The order of 2 forms of ClFSi, by two-sided energy bounds

A. FSiCl lies in the yz plane, with z pointing from Si to Cl and F on the +y side. It has F–Si = 1.63 Å, Si–Cl = 2.11 Å and ∠FSiCl = 101°. Its state is the lowest ¹A′ in Cs, from 12a′² 13a′² 3a″² 14a′² 4a″² 15a′² 16a′².
B. FSiCl lies in the yz plane, with z pointing from Si to Cl and F on the +y side. It has F–Si = 1.64 Å, Si–Cl = 2.08 Å and ∠FSiCl = 117°. Its state is the lowest ³A″ in Cs, from 12a′² 3a″² 13a′² 14a′² 4a″² 15a′² 16a′¹ 5a″¹.

At each geometry Ĥ is the Coulomb Hamiltonian of 14 electrons (26 more are frozen) in 10 orbitals: the highest occupied orbitals of restricted Hartree–Fock in cc-pVTZ, and the virtual combinations that complete the STO-3G space by largest overlap. Its rounded integrals define a finite-basis problem, not the continuum one. Bound the energy differences, in mEh, from k Lanczos steps on each Hartree–Fock (HF) determinant. Bounds are rounded outwards. Widths are taken from the printed bounds; other table entries, intermediate steps and diagnostics use unrounded values.

As exceptions, Ritz differences, bounds on differences and percentages based on them come from bounds that are already rounded. The percentage after “at least” is rounded down.

Count each spectrum from its own HF energy (−848.024 Eh for A), so that the first Lanczos element is a₁ = 0. Later diagonal elements are a_k, and off-diagonal ones b_k. β is the second level rounded down, proved by an untimed Cholesky factorization of the whole matrix with its lowest state lifted. Percentages are the largest uncertified weights of excitations.
form | HF energy | states | second level | β | largest part of b₁² | b₁ | a₂ | b₂
A | 0 | 2528 | 85% 4a″ → 5a″ | 305 | 11% 12a′² → 18a′² | 210.41 | 1482.75 | 758.96
B | 71.02419 | 3486 | 86% 15a′ → 16a′ | 184 | 11% 12a′² → 18a′² | 165.59 | 1585.25 | 633.30

The lowest Ritz value U is an upper bound, and Temple's U − σ²/(β − U) a lower one. Lehmann's, the best from the same moments, is the lowest level after adding the diagonal element that makes β an eigenvalue. Take k = 2. For A, U = 1482.75/2 − √(1482.75²/4 + 210.41²) ≈ −29.28, with the residual σ = 758.96×29.28/√(210.41² + 29.28²) = 104.61, so Temple gives −29.28 − 104.61²/334.28 ≈ −62.1. Lehmann's extra element is 305 + 758.96²/(1482.75 − 305 + 210.41²/305) = 740.4, which gives −54.5. For B, U = 1585.25/2 − √(1585.25²/4 + 165.59²) ≈ −17.11, with the residual σ = 633.30×17.11/√(165.59² + 17.11²) = 65.09, so Temple gives −17.11 − 65.09²/201.11 ≈ −38.2. Lehmann's extra element is 184 + 633.30²/(1585.25 − 184 + 165.59²/184) = 442.7, which gives −35.2.

To enclose the difference between B and A (uncertified, 87.56), start from that of the HF energies, add a bound on the first one's correlation energy, and subtract the opposite bound on the second's. The correlation energies shown use Lehmann's bound:
k | ms | correlation, A | correlation, B | Ritz difference (no bound) | Temple | Lehmann | width/difference
1 | 24 | [−145.2, 0] | [−149.1, 0] | 71.0 | [−78.1, 216.3] | [−78.1, 216.3] | 3.4
2 | 48 | [−54.5, −29.2] | [−35.2, −17.1] | 83.1 | [62.0, 116.1] | [65.0, 108.5] | 0.50
3 | 75 | [−42.2, −33.6] | [−24.1, −18.8] | 85.82 | [78.1, 100.5] | [80.5, 94.5] | 0.16
4 | 96 | [−38.9, −35.2] | [−21.6, −19.4] | 86.82 | [82.8, 94.7] | [84.6, 90.6] | 0.069
6 | 140 | [−37.00, −36.17] | [−20.17, −19.81] | 87.38 | [86.78, 89.35] | [87.02, 88.22] | 0.014
8 | 180 | [−36.55, −36.41] | [−19.983, −19.897] | 87.54 | [87.328, 87.838] | [87.451, 87.678] | 0.0026

Against the uncertified −36.46 and −19.93, the printed upper bounds at k = 4 are off by 1.26 and 0.53, which cancel to 0.73 in their difference. In the enclosure they add, along with Lehmann's 2.44 and 1.67, to 5.9 before its own rounding. The first row to prove that B lies above A is k = 2. Correlation within this space raises the difference by at least 23%.

form | largest weights (uncertified) | correlation, k = 8 | above A | kJ/mol | CCSD(T), kJ/mol
A | 96% RHF | [−36.55, −36.41] | 0 | 0 | 0
B | 98% ROHF | [−19.983, −19.897] | [87.451, 87.678] | [229.60, 230.20] | 262.7

No other symmetry of the same spin in this space falls below these bounds. The last column, uncertified, correlates the valence electrons in all of cc-pVTZ. It puts B 14% above the middle of its interval, an effect of the small space that the bounds do not cover.